A correlation in the Ising antiferromagnet in a field on the medial bow-tie lattice

The infinite medial bow-tie lattice has sites A to E in each cell (x,y). The bonds are A–B, A–C, A–D(0,−1), A–E(0,−1), B–C, B–C(−1,0), B–D, C–E, D–E, D–E(−1,0) and their translates, where a bare letter means cell 0. Each site has a spin + or −, and δᵢⱼ is 1 for equal spins and 0 otherwise, while uᵢ is 1 for + and 0 for −. The Boltzmann weight has a factor (1/2)^δᵢⱼ for each bond and 4^uᵢ for each site. Up to a shift of the energy's zero, that is H = −ΣJσᵢσⱼ − hΣσᵢ with βJ = −0.347 and βh = 0.693. Bound ⟨δᵢⱼ⟩ on sites A and B, averaged over the lattice's symmetries, in any periodic Gibbs state.

Bounds are rounded outwards (lower ones down, upper ones up), and the gaps between them come from the printed numbers.

Averaging over lattice symmetries keeps a state Gibbs. In a Gibbs state any finite set of free sites has Boltzmann probabilities given its boundary (the Dobrushin–Lanford–Ruelle equations), but the boundary's distribution is unknown. So any quantity's average lies between its least and greatest conditional mean, and terms that average to zero by symmetry may be added to it first. The tables give these conditional means, with one boundary state for each distinct row of means, and in each ⟨X⟩ is the wanted average.

Let site 0 = B be free, with the boundary 1 = A, 2 = C, 3 = C(−1,0), 4 = D. Take X = δ₀₁, Y = u₀, V = (u₂ + u₃ + u₄)/3 and W = δ₁₂. By symmetry ⟨Y⟩ = ⟨V⟩ and ⟨X⟩ = ⟨W⟩.
boundary | odds +:− | X | Y | V | W | X + (1/4)(Y − V) − (1/4)(X − W) | X − (7/17)(Y − V) − (3/22)(X − W)
++++ | 1:4 | 1/5 | 1/5 | 1 | 1 | 0.200 | 597/935
+++− | 1:1 | 1/2 | 1/2 | 2/3 | 1 | 0.583 | 0.637
++−− | 4:1 | 4/5 | 4/5 | 1/3 | 1 | 0.967 | 0.635
+−++ | 1:1 | 1/2 | 1/2 | 2/3 | 0 | 0.333 | 0.500
+−+− | 4:1 | 4/5 | 4/5 | 1/3 | 0 | 0.717 | 0.499
+−−− | 16:1 | 16/17 | 16/17 | 0 | 0 | 0.941 | 0.425
−+++ | 1:1 | 1/2 | 1/2 | 1 | 0 | 0.250 | 0.638
−++− | 4:1 | 1/5 | 4/5 | 2/3 | 0 | 11/60 | 0.118
−+−− | 16:1 | 1/17 | 16/17 | 1/3 | 0 | 0.196 | −0.199
−−++ | 4:1 | 1/5 | 4/5 | 2/3 | 1 | 0.433 | 0.254
−−+− | 16:1 | 1/17 | 16/17 | 1/3 | 1 | 0.446 | −0.063
−−−− | 64:1 | 1/65 | 64/65 | 0 | 1 | 0.508 | −0.256
X + (1/4)(Y − V) − (1/4)(X − W) is least at −++−, so ⟨X⟩ ≥ 11/60. X − (7/17)(Y − V) − (3/22)(X − W) is greatest at ++++, so ⟨X⟩ ≤ 597/935.

Let site 0 = A be free, with the boundary 1 = B, 2 = C, 3 = D(0,−1), 4 = E(0,−1). Take X = (δ₀₁ + δ₀₂ + δ₀₃ + δ₀₄)/4.
boundary | odds +:− | X
++++ | 1:4 | 1/5
+++− | 1:1 | 1/2
+−−− | 16:1 | 19/68
−−−− | 64:1 | 1/65
X is least at −−−−, so ⟨X⟩ ≥ 1/65. X is greatest at +++−, so ⟨X⟩ ≤ 1/2.

Let sites 0 = A and 1 = B be free, with the boundary 2 = C, 3 = D(0,−1), 4 = E(0,−1), 5 = C(−1,0), 6 = D. Take X = δ₀₁, Y = (δ₀₂ + δ₀₃ + δ₀₄)/3, V = u₂ and W = u₅. By symmetry ⟨X⟩ = ⟨Y⟩ and ⟨V⟩ = ⟨W⟩.
boundary | odds ++:+−:−+:−− | X | Y | V | W | X − (4/11)(X − Y) + (1/20)(V − W) | X − (3/4)(X − Y)
+++++ | 1:4:4:4 | 5/13 | 5/13 | 1 | 1 | 0.385 | 0.385
++++− | 1:1:4:1 | 2/7 | 2/7 | 1 | 1 | 0.286 | 0.286
+++−+ | 1:1:4:1 | 2/7 | 2/7 | 1 | 0 | 0.336 | 0.286
+++−− | 4:1:16:1 | 5/22 | 5/22 | 1 | 0 | 0.277 | 0.227
++−++ | 1:4:1:1 | 2/7 | 4/7 | 1 | 1 | 0.390 | 1/2
++−+− | 4:4:4:1 | 5/13 | 7/13 | 1 | 1 | 0.441 | 1/2
++−−+ | 4:4:4:1 | 5/13 | 7/13 | 1 | 0 | 0.491 | 1/2
++−−− | 16:4:16:1 | 17/37 | 19/37 | 1 | 0 | 0.529 | 1/2
+−−++ | 4:16:1:1 | 5/22 | 4/11 | 1 | 1 | 0.277 | 0.330
+−−+− | 16:16:4:1 | 17/37 | 14/37 | 1 | 1 | 0.430 | 0.399
+−−−+ | 16:16:4:1 | 17/37 | 14/37 | 1 | 0 | 0.480 | 0.399
+−−−− | 64:16:16:1 | 65/97 | 38/97 | 1 | 0 | 0.619 | 0.461
−++++ | 4:4:4:1 | 5/13 | 7/13 | 0 | 1 | 0.391 | 1/2
−+++− | 16:4:16:1 | 17/37 | 19/37 | 0 | 1 | 0.429 | 1/2
−++−+ | 16:4:16:1 | 17/37 | 19/37 | 0 | 0 | 0.479 | 1/2
−++−− | 64:4:64:1 | 65/133 | 67/133 | 0 | 0 | 0.494 | 1/2
−+−++ | 16:16:4:1 | 17/37 | 14/37 | 0 | 1 | 0.380 | 0.399
−+−+− | 64:16:16:1 | 65/97 | 38/97 | 0 | 1 | 0.519 | 0.461
−+−−+ | 64:16:16:1 | 65/97 | 38/97 | 0 | 0 | 0.569 | 0.461
−+−−− | 256:16:64:1 | 257/337 | 134/337 | 0 | 0 | 0.630 | 0.489
−−−++ | 64:64:4:1 | 65/133 | 5/133 | 0 | 1 | 423/1540 | 0.150
−−−+− | 256:64:16:1 | 257/337 | 17/337 | 0 | 1 | 0.454 | 0.228
−−−−+ | 256:64:16:1 | 257/337 | 17/337 | 0 | 0 | 0.504 | 0.228
−−−−− | 1024:64:64:1 | 0.889 | 65/1153 | 0 | 0 | 0.586 | 0.265
X − (4/11)(X − Y) + (1/20)(V − W) is least at −−−++, so ⟨X⟩ ≥ 423/1540. X − (3/4)(X − Y) is greatest at ++−++, ++−+− and six other rows, so ⟨X⟩ ≤ 1/2.

Using every such identity gives a linear program for the boundary states' probabilities. Each row below adds one set of free sites, which replaces any that it contains. Gaps are relative to |⟨δᵢⱼ⟩ − 1/2|, the distance from random states, which is 0.0680 at the last row's midpoint.
region added | unknowns | ⟨δᵢⱼ⟩ ≥ | ⟨δᵢⱼ⟩ ≤ | gap | time
each single site | 23 | 0.293 | 0.500 | 304% | 0.01 s
A, B | 32 | 0.330 | 0.480 | 221% | 0.01 s
B, C | 52 | 0.372 | 0.475 | 151% | 0.02 s
C(−1,0), B | 88 | 0.377 | 0.471 | 138% | 0.03 s
A, B, C | 72 | 0.377 | 0.466 | 131% | 0.02 s
D(0,−1), A, B | 108 | 0.386 | 0.462 | 112% | 0.03 s
B, C, D, E | 132 | 0.395 | 0.460 | 96% | 0.05 s
B(0,−1), C(0,−1), D(0,−1), E(0,−1), A | 144 | 0.400 | 0.456 | 82% | 0.05 s
A, B, C, D, E, A(0,1) | 148 | 0.403 | 0.456 | 78% | 0.06 s
B, C, D, E, B(1,0), C(1,0), D(1,0) | 368 | 0.412 | 0.452 | 59% | 0.8 s

In row 9, the range is [0.315, 0.608] from one region and its own symmetries alone, [0.363, 0.472] with identities between single sites and [0.399, 0.456] with those between pairs. The largest shifts, in total variation, that each neighbour alone can cause in a site's distribution sum to as much as 4×3/10 = 1.20, so Dobrushin's criterion does not apply. With the weight (1/2)^(δᵢⱼ) changed to w^(δᵢⱼ), row 9 gives [0.258, 0.475] at w = 1/5, [0.315, 0.448] at w = 1/3, [0.492, 0.509] at w = 2/3 and [0.566, 0.570] at w = 4/5.